Ground-state bootstrap of a Fermi–Pasta–Ulam–Tsingou chain with fixed ends

On the whole of ℝ³, with ħ = 1, H = ½(p_x² + p_y² + p_z²) + V and
  V = 0.5[x² + (y − x)² + (z − y)² + z²] + 0.25[x⁴ + (y − x)⁴ + (z − y)⁴ + z⁴] − x².
Bound the ground energy E₀ on both sides.

Bounds, including derived ones, are rounded outwards (lower ones down, upper ones up). Widths, growth factors and percentages come from the printed numbers, and keep two significant digits.

Expanded, V = 0.5x⁴ − x³y + 1.5x²y² − xy³ + 0.5y⁴ − y³z + 1.5y²z² − yz³ + 0.5z⁴ − xy + y² − yz + z². The ground state is invariant under (x, y, z) → (−x, −y, −z). The partial derivatives of V are
  V_x = 2x³ − 3x²y + 3xy² − y³ − y
  V_y = −x³ + 3x²y − 3xy² + 2y³ − 3y²z + 3yz² − z³ − x + 2y − z
  V_z = −y³ + 3y²z − 3yz² + 2z³ − y + 2z
Stationarity, ⟨[H, O]⟩ = 0, gives
  O = xp_x: ⟨p_x²⟩ = 2⟨x⁴⟩ − 3⟨x³y⟩ + 3⟨x²y²⟩ − ⟨xy³⟩ − ⟨xy⟩
  O = yp_y: ⟨p_y²⟩ = −⟨x³y⟩ + 3⟨x²y²⟩ − 3⟨xy³⟩ + 2⟨y⁴⟩ − 3⟨y³z⟩ + 3⟨y²z²⟩ − ⟨yz³⟩ − ⟨xy⟩ + 2⟨y²⟩ − ⟨yz⟩
  O = zp_z: ⟨p_z²⟩ = −⟨y³z⟩ + 3⟨y²z²⟩ − 3⟨yz³⟩ + 2⟨z⁴⟩ − ⟨yz⟩ + 2⟨z²⟩
  O = xp_y − yp_x: −⟨x⁴⟩ + ⟨x³y⟩ − ⟨xy³⟩ − 3⟨xy²z⟩ + 3⟨xyz²⟩ − ⟨xz³⟩ + ⟨y⁴⟩ − ⟨x²⟩ + 2⟨xy⟩ − ⟨xz⟩ + ⟨y²⟩ = 0
  O = xp_z − zp_x: −2⟨x³z⟩ + 3⟨x²yz⟩ − ⟨xy³⟩ − 3⟨xyz²⟩ + 2⟨xz³⟩ + ⟨y³z⟩ − ⟨xy⟩ + 2⟨xz⟩ + ⟨yz⟩ = 0
So E₀ = ⟨ε⟩, with ε = 1.5x⁴ − 3x³y + 4.5x²y² − 3xy³ + 1.5y⁴ − 3y³z + 4.5y²z² − 3yz³ + 1.5z⁴ − 2xy + 2y² − 2yz + 2z².

Every state has ⟨O†O⟩ ≥ 0, and the ground state also has ⟨O†[H, O]⟩ ≥ 0, as O cannot lower its energy. For O = ∂_x + W, with a polynomial W, these are ⟨P⟩ ≥ 0 and ⟨N⟩ ≥ 0, where
  P = xV_x + W² − W_x, N = ½V_xx − 2WV_x + 0.5|∇W|², and likewise in the other variables.

From below:
  O = ∂_x + x − 0.6y − 0.1z: P₁ = 2x⁴ − 3x³y + 3x²y² − xy³ + x² − 2.2xy − 0.2xz + 0.36y² + 0.12yz + 0.01z² − 1
  O = ∂_y − 0.6x + 1.6y − 0.5z: P₂ = −x³y + 3x²y² − 3xy³ + 2y⁴ − 3y³z + 3y²z² − yz³ + 0.36x² − 2.92xy + 0.6xz + 4.56y² − 2.6yz + 0.25z² − 1.6
  O = ∂_z − 0.1x − 0.5y + 1.6z: P₃ = −y³z + 3y²z² − 3yz³ + 2z⁴ + 0.01x² + 0.1xy − 0.32xz + 0.25y² − 2.6yz + 4.56z² − 1.6
  ε − 0.5P₁ − 0.5P₂ − 0.5P₃ = 0.5x⁴ − x³y + 1.5x²y² − xy³ + 0.5y⁴ − y³z + 1.5y²z² − yz³ + 0.5z⁴ − 0.685x² + 0.51xy − 0.04xz − 0.585y² + 0.54yz − 0.41z² + 2.1
This equals 1.59 + vᵀGv, where the positive pivots of G's Gaussian elimination show that it is a sum of squares:
  v = (z², yz, y², xz, xy, x², 1), G = [0.5, −0.5, 0.14, 0, 0.17, −0.1, −0.205; −0.5, 1.22, −0.5, −0.17, −0.07, 0.07, 0.27; 0.14, −0.5, 0.5, 0.07, −0.5, 0.24, −0.2925; 0, −0.17, 0.07, 0.2, −0.07, 0, −0.02; 0.17, −0.07, −0.5, −0.07, 1.02, −0.5, 0.255; −0.1, 0.07, 0.24, 0, −0.5, 0.5, −0.3425; −0.205, 0.27, −0.2925, −0.02, 0.255, −0.3425, 0.51], pivots ≈ 0.50, 0.72, 0.28, 0.16, 0.033, 0.25, 0.011
Hence E₀ ≥ 1.59.

From above:
  O = ∂_x + 2.4x − 0.2y − 0.1z: N₄ = −9.6x⁴ + 15.2x³y + 0.4x³z − 15.6x²y² − 0.6x²yz + 6xy³ + 0.6xy²z − 0.4y⁴ − 0.2y³z + 3x² + 1.8xy + 1.1y² − 0.2yz + 2.905
  O = ∂_y − 0.2x + 2.4y − 0.1z: N₅ = −0.4x⁴ + 6x³y − 0.2x³z − 15.6x²y² + 0.6x²yz + 15.2xy³ − 1.8xy²z + 1.2xyz² − 0.4xz³ − 9.6y⁴ + 14.8y³z − 15y²z² + 5.4yz³ − 0.2z⁴ + 1.1x² + 2.6xy − 0.6xz − 6.6y² + 2.2yz + 1.3z² + 3.905
  O = ∂_z − 0.1x − 0.1y + 2.4z: N₆ = −0.2xy³ + 0.6xy²z − 0.6xyz² + 0.4xz³ − 0.2y⁴ + 5.4y³z − 15y²z² + 14.8yz³ − 9.6z⁴ − 0.2xy + 0.4xz + 1.3y² + 2.2yz − 6.6z² + 3.89
  −ε − 0.2N₄ − 0.22N₅ − 0.23N₆ = 0.508x⁴ − 1.36x³y − 0.036x³z + 2.052x²y² − 0.012x²yz − 1.498xy³ + 0.138xy²z − 0.126xyz² − 0.004xz³ + 0.738y⁴ − 1.458y³z + 2.25y²z² − 1.592yz³ + 0.752z⁴ − 0.842x² + 1.114xy + 0.04xz − 1.067y² + 1.05yz − 0.768z² − 2.3348
This equals −3.04 + vᵀGv:
  v = (z², yz, y², xz, xy, x², 1), G = [0.752, −0.796, 0.3, −0.002, 0.06, −0.07, −0.384; −0.796, 1.65, −0.729, −0.123, 0.05, 0, 0.525; 0.3, −0.729, 0.738, 0.019, −0.749, 0.36, −0.5335; −0.002, −0.123, 0.019, 0.14, −0.006, −0.018, 0.02; 0.06, 0.05, −0.749, −0.006, 1.332, −0.68, 0.557; −0.07, 0, 0.36, −0.018, −0.68, 0.508, −0.421; −0.384, 0.525, −0.5335, 0.02, 0.557, −0.421, 0.7052], pivots ≈ 0.75, 0.81, 0.41, 0.12, 0.023, 0.10, 0.021
Hence E₀ ≤ 3.04.

Give weight 1 to x, y and z and weight 2 to each momentum. Both conditions, for all O up to a total weight, and stationarity, for products of two such O, form a semidefinite program in the moments. Its least and greatest ⟨H⟩ bound E₀, and its duals are checked exactly. The width between the bounds is relative to the zero-point energy, E₀ − min V ≈ 2.26.

constraints | free moments | lower | upper | width | seconds
⟨V⟩ with position moments only | 21 | −0.1072 | none | — | 0.02
weight 2, without ⟨O†[H, O]⟩ ≥ 0 | 18 | 1.73 | none | — | 0.03
weight 2 (13 operators) | 18 | 1.73 | 2.74 | 0.45 | 0.04
weight 3 (32 operators) | 52 | 2.1484 | 2.188 | 0.018 | 0.2
weight 4 (71 operators) | 109 | 2.151480 | 2.15189 | 1.8×10⁻⁴ | 3
weight 5 (140 operators) | 225 | 2.15150115 | 2.1515024 | 5.5×10⁻⁷ | 38

Trial states give E₀ ≤ 2.43 (Hartree product) and E₀ ≤ 2.15150126 (24 oscillator states a variable). The bootstrap's upper bound passes the first at weight 3.

With constraints left out at weight 4, each bound's distance from the opposite end of the best interval, [2.15150115, 2.15150126], grows by the factor in brackets:

restriction | lower | upper
no product of two momenta | 2.15129 (×9.9) | 2.15217 (×1.7)
no O above weight 2 mixes three variables | 2.151472 (×1.4) | 2.15200 (×1.3)
⟨O†O⟩ only without momenta | 2.00 (×7100) | 2.197 (×120)
no O of weight 4 acts on x | 2.1493 (×100) | 2.172 (×53)
no O of weight 4 acts on y | 2.15092 (×27) | 2.1607 (×24)

The same constraints bound other means. The further columns are uncertified.

mean of | certified at weight 4 | a loose optimum at weight 2, without ⟨O†[H, O]⟩ ≥ 0 | Hartree product state
x² | [0.4713, 0.4728] | 0.77 | 0.32
y² | [0.38204, 0.38272] | 0.54 | 0.22
z² | [0.30791, 0.30815] | 0.39 | 0.25
xy | [0.20484, 0.20581] | 0.37 | 0 within 10⁻⁴
yz | [0.13241, 0.13281] | 0.20 | 0 within 10⁻⁴
xz | [0.09490, 0.09544] | 0.18 | 0 within 10⁻⁴
x⁴ | [0.59219, 0.59303] | 0.60 | 0.29
p_x² | [0.71444, 0.71487] | 0.49 | 0.79

The covariance of x and y is in [0.20484, 0.20581], so they are correlated. The variance of y is at least 0.382, so the dipole sum rule makes its polarizability at least 4 × 0.382² ≥ 0.583. A Gaussian with variances 0.31, 0.22 and 0.25 gives E₀ ≤ 2.437, above the best upper bound by 13% of the zero-point energy.